Which solvable potential comes closest to the arctan-regularized Coulomb potential?

In the continuum in three dimensions, H = −½∇² + V(r) in atomic units, with V(r) = −arctan(0.05r)/r. With n radial nodes, bound the levels (n = 0, ℓ = 1), (n = 1, ℓ = 0), (n = 0, ℓ = 2) and (n = 1, ℓ = 1) by pointwise comparison with solvable potentials. Errors, in brackets, are relative to the binding energy.

Bounds are rounded outwards (lower ones down, upper ones up). Errors and the gap come from the printed numbers.

Let U be V plus the centrifugal term. If U − W ≥ c everywhere, min–max puts each level above c plus W's level, and U − W ≤ c puts it below. Each c is proved in interval arithmetic, for rounded parameters. Only some of the forms tried are listed. On each side the last is the best, leaving aside any that barely improves on a simpler one. Errors are measured from the middle of the node count's interval.

For n = 0, ℓ = 1, U = −arctan(0.05r)/r + 1/r², and a validated node count gives −0.0324231 < E < −0.0324230.
- The Coulomb form, W = ½[s(s − 1)/r² − b/r], has the level ½[−b²/(2n + 2s)²]. With s = 2 and b = 0.456: W = 1/r² − 0.228/r and U − W ≥ −0.02805, tightest at r ≈ 18. Adding ½[−(0.456/4)²] ≈ −0.00650 gives E ≥ −0.0346 (6.7%).
- The Pöschl–Teller form, W = ½[α²s(s − 1)/sinh²(αr) − α²b(b + 1) sech²(αr)], has the level ½[−α²(b − s − 2n)²] if b > s + 2n. With α = 0.035, s = 1.96 and b = 6.05: W = 0.00115248/sinh²(0.035r) − 0.02612465625 sech²(0.035r) and U − W ≥ −0.0222467, tightest at r ≈ 11 and 27. Adding ½[−(0.035·4.09)²] ≈ −0.0102460 gives E ≥ −0.032493 (0.22%).
- From below, the search found no gain from moving s away from 2 in the Coulomb form.
- The oscillator form, W = ½[s(s − 1)/r² + b²r²], has the level ½[b(4n + 2s + 1)]. With s = 2 and b = 0.00588: W = 1/r² + 0.0000172872r² and U − W ≤ −0.046179, tightest at r ≈ 21. Adding ½[0.00588·5] ≈ 0.014700 gives E ≤ −0.03147 (2.9%).
- Pöschl–Teller, with α = 0.022, s = 2 and b = 13.5: W = 0.000484/sinh²(0.022r) − 0.0473715 sech²(0.022r) and U − W ≤ 0.000152, tightest at r ≈ 20. Adding ½[−(0.022·11.5)²] ≈ −0.032005 gives E ≤ −0.03185 (1.8%).
- The trigonometric Rosen–Morse form, W = ½[s(s − 1)α²/sin²(αr) − bα cot(αr)], has the level ½[−b²/(2n + 2s)² + α²(n + s)²] inside a wall at π/α. With α = 0.046, s = 2.75 and b = 0.601: W = 0.005091625/sin²(0.046r) − 0.013823 cot(0.046r) and U − W ≤ −0.034158, tightest at r ≈ 12 and 26. Adding ½[0.1265² − (0.601/5.5)²] ≈ 0.002031 gives E ≤ −0.03212 (0.93%).
The gap is 1.2%. This is how far the two best curves lie from U:
r | 7.9 | 13 | 20 | 28 | 37
probability inside r | 2% | 15% | 51% | 85% | 98%
Pöschl–Teller, below | 0.000180 | 0.000013 | 0.000056 | 0.000004 | 0.000296
trigonometric Rosen–Morse, above | 0.001388 | 0.000033 | 0.000130 | 0.000019 | 0.001177

For n = 1, ℓ = 0, U = −arctan(0.05r)/r, and a validated node count gives −0.028276 < E < −0.028275.
- Coulomb, with s = 1 and b = 0.455: W = −0.2275/r and U − W ≥ −0.02808, tightest at r ≈ 18. Adding ½[−(0.455/4)²] ≈ −0.00647 gives E ≥ −0.0346 (22%).
- Pöschl–Teller, with α = 0.034, s = 0.99 and b = 6.52: W = −0.0000057222/sinh²(0.034r) − 0.0283395712 sech²(0.034r) and U − W ≥ −0.021265, tightest at r ≈ 5.1 and 34. Adding ½[−(0.034·3.53)²] ≈ −0.007202 gives E ≥ −0.02847 (0.69%).
- Oscillator, with s = 1 and b = 0.00477: W = 0.00001137645r² and U − W ≤ −0.04285, tightest at r ≈ 27. Adding ½[0.00477·7] ≈ 0.01670 gives E ≤ −0.0261 (7.7%).
- Pöschl–Teller, with α = 0.02, s = 1 and b = 14.7: W = −0.046158 sech²(0.02r) and U − W ≤ 0.00047, tightest at r ≈ 24. Adding ½[−(0.02·11.7)²] ≈ −0.02738 gives E ≤ −0.0269 (4.9%).
- Trigonometric Rosen–Morse, with α = 0.048, s = 1.79 and b = 0.44: W = 0.0016290432/sin²(0.048r) − 0.01056 cot(0.048r) and U − W ≤ −0.03284, tightest at r ≈ 6.9 and 34. Adding ½[0.13392² − (0.44/5.58)²] ≈ 0.00586 gives E ≤ −0.0269 (4.9%).

For n = 0, ℓ = 2, U = −arctan(0.05r)/r + 3/r², and a validated node count gives −0.0272030 < E < −0.0272029.
- Coulomb, with s = 3 and b = 0.758: W = 3/r² − 0.379/r and U − W ≥ −0.02072, tightest at r ≈ 24. Adding ½[−(0.758/6)²] ≈ −0.0079801 gives E ≥ −0.0288 (5.9%).
- Pöschl–Teller, with α = 0.031, s = 2.89 and b = 6.94: W = 0.00262453905/sinh²(0.031r) − 0.0264772798 sech²(0.031r) and U − W ≥ −0.0193893, tightest at r ≈ 16 and 33. Adding ½[−(0.031·4.05)²] ≈ −0.0078814 gives E ≥ −0.027271 (0.25%).
- Kratzer, with s = 5.97 and b = 2.74: W = 14.83545/r² − 1.37/r and U − W ≤ 0.000034, tightest at r ≈ 24 and ∞. Adding ½[−(2.74/11.94)²] ≈ −0.026331 gives E ≤ −0.02629 (3.4%).
- Pöschl–Teller, with α = 0.019, s = 3 and b = 15.3: W = 0.001083/sinh²(0.019r) − 0.045014895 sech²(0.019r) and U − W ≤ 0.000753, tightest at r ≈ 27. Adding ½[−(0.019·12.3)²] ≈ −0.027308 gives E ≤ −0.02655 (2.4%).
- Trigonometric Rosen–Morse, with α = 0.028, s = 4.13 and b = 1.14: W = 0.0050673448/sin²(0.028r) − 0.01596 cot(0.028r) and U − W ≤ −0.024235, tightest at r ≈ 17 and 34. Adding ½[0.11564² − (1.14/8.26)²] ≈ −0.002838 gives E ≤ −0.02707 (0.49%).

For n = 1, ℓ = 1, U = −arctan(0.05r)/r + 1/r², and a validated node count gives −0.024252 < E < −0.024251.
- Coulomb, with s = 2 and b = 0.756: W = 1/r² − 0.378/r and U − W ≥ −0.02076, tightest at r ≈ 24. Adding ½[−(0.756/6)²] ≈ −0.00794 gives E ≥ −0.0287 (18%).
- Pöschl–Teller, with α = 0.03, s = 1.91 and b = 7.49: W = 0.000782145/sinh²(0.03r) − 0.028615545 sech²(0.03r) and U − W ≥ −0.01867, tightest at r ≈ 12 and 40. Adding ½[−(0.03·3.58)²] ≈ −0.005767 gives E ≥ −0.02444 (0.78%).
- Oscillator, with s = 2 and b = 0.00389: W = 1/r² + 0.00000756605r² and U − W ≤ −0.0393, tightest at r ≈ 34. Adding ½[0.00389·9] ≈ 0.01751 gives E ≤ −0.0217 (11%).
- Pöschl–Teller, with α = 0.018, s = 2 and b = 15.9: W = 0.000324/sinh²(0.018r) − 0.04353102 sech²(0.018r) and U − W ≤ 0.0003, tightest at r ≈ 30. Adding ½[−(0.018·11.9)²] ≈ −0.02294 gives E ≤ −0.0226 (6.8%).
- Trigonometric Rosen–Morse, with α = 0.03, s = 3.11 and b = 0.924: W = 0.002952945/sin²(0.03r) − 0.01386 cot(0.03r) and U − W ≤ −0.025056, tightest at r ≈ 12 and 41. Adding ½[0.1233² − (0.924/8.22)²] ≈ 0.001284 gives E ≤ −0.02377 (2.0%).

By these comparisons, the step from (n = 0, ℓ = 1) up to (n = 1, ℓ = 0) is between 0.0036 and 0.0056, which proves their order.